Cutting a 13-site piece of the square lattice into fragments: lower bounds in the Hubbard model

The sites, with one orbital each, lie on a square grid:

 1   2       3
 4   5   6   7
     8   9  10  11
            12  13

The 16 nearest-neighbour bonds are 1–2, 4–5–6–7, 8–9–10–11, 12–13, 1–4, 2–5, 3–7, 5–8, 6–9, 7–10, 10–12 and 11–13. The Hamiltonian is H = −t Σ hᵢⱼ + U Σ nᵢ↑nᵢ↓, where hᵢⱼ = Σσ (c†ᵢσ cⱼσ + h.c.) hops along a bond. Here t = 1 and U = 8, so energies are in units of t.

We bound E₀, the lowest energy of this finite lattice model with 11 electrons, using interacting pieces of at most six sites.

Bounds are rounded outwards (lower ones down, upper ones up), unless marked “about”. Gaps and percentages come from the printed numbers.

From above, the best determinant found gives −5.992 and a matrix-product state of bond dimension 200 gives E₀ ≤ −7.759, with a hopping energy of −10.5. For a lower bound, put xᵢ = nᵢ − 1 and qᵢ = xᵢ²/2. Since Σxᵢ = −2, the on-site terms equal 8Σqᵢ − 8, and any multiple μ(Σxᵢ + 2) can be subtracted. If H is cut into pieces, E₀ is at least the sum of their lowest eigenvalues, each taken over all electron numbers N and spins S (Anderson's bound).

Start with the bonds. Each term is shared equally among those of the 16 pieces that contain it. Here μ = −3.6, which leaves a constant of −0.8. Like pieces share a row.

piece | how many | N, S | energy ≥
−h₁₂ + 4(q₁ + q₂) + 1.8(x₁ + x₂) | 4 | 2, 0 | −0.829
−h₂₅ + 4q₂ + 2q₅ + 1.8x₂ + 0.9x₅ | 5 | 2, 0 | −1.042
−h₃₇ + 8q₃ + (8/3)q₇ + 3.6x₃ + 1.2x₇ | 1 | 2, 0 | −0.775
−h₅₆ + 2q₅ + (8/3)q₆ + 0.9x₅ + 1.2x₆ | 3 | 2, 0 | −1.156
−h₆₇ + (8/3)(q₆ + q₇) + 1.2(x₆ + x₇) | 2 | 2, 0 | −1.071
−h₈₉ + 4q₈ + (8/3)q₉ + 1.8x₈ + 1.2x₉ | 1 | 2, 0 | −0.953

So E₀ ≥ −0.8 − 4×0.829 − 5×1.042 − 0.775 − 3×1.156 − 2×1.071 − 0.953 = −16.664. The pieces' ground states disagree: ⟨q₇⟩ is 0.074 in {3, 7} but 0.126 in {7, 10} (the symmetry-averaged trial state has 0.140). Moving a little of a term to the piece where it contributes the higher energy raises the sum.

The next table tunes the shares, then adds a free-electron piece that spans the whole graph (its minimum is −Σ|one-electron levels|), and then lets overlapping pieces trade terms Sᵢ·Sⱼ, xᵢxⱼ and longer hops that cancel in the sum. Each entry has its own tuned μ. A piece that lies inside a larger one is dropped. A linking piece is a bond that those rings miss, with its neighbours if that makes at most six.

pieces | how many | sites in each | equal | tuned | free piece | trades | gap/hopping energy | seconds
bonds | 16 | 2 | −16.56 | −16.26 | −13.04 | −13.04 | 50% | 1.2
stars (a site and its neighbours) | 12 | 3–5 | −11.43 | −10.06 | −10.06 | −9.88 | 20% | 3.8
connected triples | 28 | 3 | −13.10 | −12.31 | −11.76 | −11.23 | 33% | 5.6
squares with linking pieces | 5 | 4 | −9.48 | −9.18 | −9.18 | −9.15 | 13% | 1.4
connected sets of four | 46 | 4 | −12.40 | −9.11 | −9.11 | −9.02 | 12% | 39
fused squares (joined in pairs where they share a bond) with linking pieces | 4 | 4–6 | −9.02 | −8.68 | −8.68 | −8.66 | 8.6% | 4.1

For the fused squares with linking pieces, the three steps remove 27%, 0% and 2% of the equal shares' gap. Without the free piece, the tuned bonds do worse than simply dropping U, which gives about −15.78.

Here is a whole certificate on the fused squares with linking pieces, with the shares from the column “tuned” rounded. Here μ = −2.9, which leaves a constant of −2.2. A piece's slack is its mean in the trial state less its bound.

piece | copies | N, S | energy ≥ | slack
−(h₁₂ + h₁₄ + h₂₅ + h₄₅) + 8(q₁ + q₂ + q₄) + 3.5q₅ + 2.9(x₁ + x₂ + x₄) + 1.3x₅ | 1 | 4, 0 | −1.548 | 0.206
−h₃₇ − 0.4h₆₇ − 0.5h₇,₁₀ + 8q₃ + 0.5q₆ + 5.5q₇ + 0.6q₁₀ + 2.9x₃ + 0.2x₆ + 2.1x₇ + 0.1x₁₀ | 1 | 3, 1/2 | −0.959 | 0.165
−(h₅₆ + h₅₈ + h₆₉ + h₈₉ + h₉,₁₀) − 0.6h₆₇ − 0.5h₇,₁₀ + 4.5q₅ + 7.5q₆ + 2.5q₇ + 8(q₈ + q₉) + 3.7q₁₀ + 1.6x₅ + 2.7x₆ + 0.8x₇ + 2.9(x₈ + x₉) + 1.3x₁₀ | 1 | 4, 0 | −2.460 | 0.431
−(h₁₀,₁₁ + h₁₀,₁₂ + h₁₁,₁₃ + h₁₂,₁₃) + 3.7q₁₀ + 8(q₁₁ + q₁₂ + q₁₃) + 1.5x₁₀ + 2.9(x₁₁ + x₁₂ + x₁₃) | 1 | 3, 1/2 | −1.576 | 0.181

So E₀ ≥ −2.2 − 1.548 − 0.959 − 2.460 − 1.576 = −8.743. The slacks add up to 0.983, which is this certificate's gap up to rounding, and 44% of that lies in the piece on {5, 6, 7, 8, 9, 10}. The best entry in the table of all the cuts gives −8.66 ≤ E₀ ≤ −7.759.